Consistent marginals for the spin-(½, 1) Heisenberg sawtooth chain

Each cell n ∈ ℤ has spins aₙ and bₙ of lengths ½ and 1 (ħ = 1), and

H = Σₙ [aₙ·bₙ + bₙ·aₙ₊₁ + 0.5 aₙ·aₙ₊₁].

Bound the ground-state energy per cell, e, by requiring a cluster's density matrix to look translation invariant.

Gaps and percentages come from the printed, rounded numbers, unless stated otherwise.

On the consecutive sites a₁, b₁, a₂, b₂, a₃, b₃ (written a₁…b₃), sharing each term equally among its copies gives

K = (1/3) (a₁·b₁ + a₂·b₂ + a₃·b₃) + (1/2) (b₁·a₂ + b₂·a₃) + (1/4) (a₁·a₂ + a₂·a₃),

whose translates add up to H. The lowest sectors of K begin at −1.311 for total spin ½ (13 multiplets), −1.46641 for 3/2 (17) and −1.118 for 5/2 (12). So e ≥ −1.4665 (bounds are verified and rounded outwards). Averaged over translations, the true state has the same reduced density matrix (marginal) on a₁…b₂ and a₂…b₃, and minimizing ⟨K⟩ under that condition raises the bound to −1.3689. To see what matters, each row below requires one more operator to have the same mean on all its copies in the cluster. Each was picked for its gain and simplicity, from up to 13 tried at that step.

operator | copies' means in the previous optimal density matrix | e ≥ | part of the full gain so far | lost if only this row is dropped (from unrounded values)
aₙ·bₙ | −0.99, −0.46, −0.65 | −1.3804 | 88% | 12%
{bₙ·bₙ₊₁, bₙ₊₁·aₙ₊₁} (anticommutator) | −1.31, −1.40 | −1.3786 | 90% | 8%
{aₙ·bₙ₊₁, bₙ₊₁·aₙ₊₁} (anticommutator) | 0.49, 0.33 | −1.3751 | 94% | 1%
(aₙ·aₙ₊₁)(bₙ·bₙ₊₁) | 0.161, 0.188 | −1.3712 | 98% | 5%
{aₙ·bₙ₊₁, bₙ₊₁·bₙ} (anticommutator) | −1.060, −1.024 | −1.3702 | 99% | 1%

The multipliers of these conditions add terms that cancel between translates. Rounded, they give the certificate

K′ = 0.12 a₁·b₁ + 0.49 a₂·b₂ + 0.39 a₃·b₃ + 0.5 b₁·a₂ + 0.5 b₂·a₃ + 0.25 a₁·a₂ + 0.25 a₂·a₃ + 0.08 {b₁·b₂, b₂·a₂} − 0.08 {b₂·b₃, b₃·a₃} + 0.04 {a₁·b₂, b₂·a₂} − 0.04 {a₂·b₃, b₃·a₃} − 0.3 (a₁·a₂)(b₁·b₂) + 0.3 (a₂·a₃)(b₂·b₃) − 0.05 {a₁·b₂, b₂·b₁} + 0.05 {a₂·b₃, b₃·b₂}.

The lowest sectors of K′ begin at −1.37434 for total spin ½, −1.372 for 3/2 and −1.363 for 5/2. So e ≥ −1.3744. The last row's −1.3702 uses the multipliers before rounding, and the full −1.3689 uses all the conditions, in separate certificates.

Matrix-product states of bond dimension χ give e ≤ −1.3643 (χ = 2), −1.367274 (χ = 4) and −1.367303 (χ = 8 to 32). The best product state found has −0.875000, so the correlation energy is about 0.492303. The table's three lower bounds impose no condition, equal means for the terms of H, and equal marginals. The gap from the third to −1.367303 is given relative to the correlation energy.

best cluster tried of each length | states | no condition | terms of H | marginals | gap | time
a₁b₁a₂ | 12 | −1.875 | −1.875 | −1.875 | 103% | 0.3 s
a₁…b₂ | 36 | −1.504 | −1.394 | −1.394 | 5.4% | 0.04 s
a₁…a₃ | 72 | −1.591 | −1.388 | −1.388 | 4.2% | 0.07 s
a₁…b₃ | 216 | −1.4665 | −1.380 | −1.3689 | 0.32% | 0.1 s
b₁…b₄ | 648 | −1.390 | −1.378 | −1.36791 | 0.12% | 0.2 s
a₁…b₄ | 1296 | −1.440 | −1.3731 | −1.36756 | 0.052% | 0.4 s
a₁…a₅ | 2592 | −1.47601 | −1.3706 | −1.367370 | 0.014% | 2 s

Hence −1.367370 ≤ e ≤ −1.367303. The lower bound comes from the marginals on a₁…a₅, by a separate certificate that is not printed. On a₁…a₅, operators outside H close 98% of the gap left at −1.3706.

uncertified mean | optimum on 6 spins | on 9 | trial state
aₙ·bₙ | −0.726 | −0.724 | −0.724
bₙ·aₙ₊₁ | −0.728 | −0.724 | −0.724
aₙ·aₙ₊₁ | 0.170 | 0.163 | 0.163
{bₙ·bₙ₊₁, bₙ₊₁·aₙ₊₁} | −1.303 | −1.281 | −1.279
{aₙ·bₙ₊₁, bₙ₊₁·aₙ₊₁} | 0.372 | 0.338 | 0.336
(aₙ·aₙ₊₁)(bₙ·bₙ₊₁) | 0.177 | 0.173 | 0.173
{aₙ·bₙ₊₁, bₙ₊₁·bₙ} | −1.059 | −1.035 | −1.034

With coefficient g on O = aₙ·aₙ₊₁, equal marginals within a₁…b₄ and freshly optimized trial states with χ ≤ 16 give:

g | e ≥ | e ≤ | product state | gap | ⟨O⟩ at the optimum | in the trial state
0.25 | −1.41040 | −1.40945 | −0.93750 | 0.20% | 0.177 | 0.174
0.5 | −1.36756 | −1.367303 | −0.875000 | 0.052% | 0.165 | 0.163
0.75 | −1.328395 | −1.328333 | −0.812500 | 0.012% | 0.148 | 0.148
1 | −1.29367 | −1.29354 | −0.75000 | 0.024% | 0.128 | 0.129
1.5 | −1.2456 | −1.2434 | −0.7083 | 0.41% | 0.056 | 0.064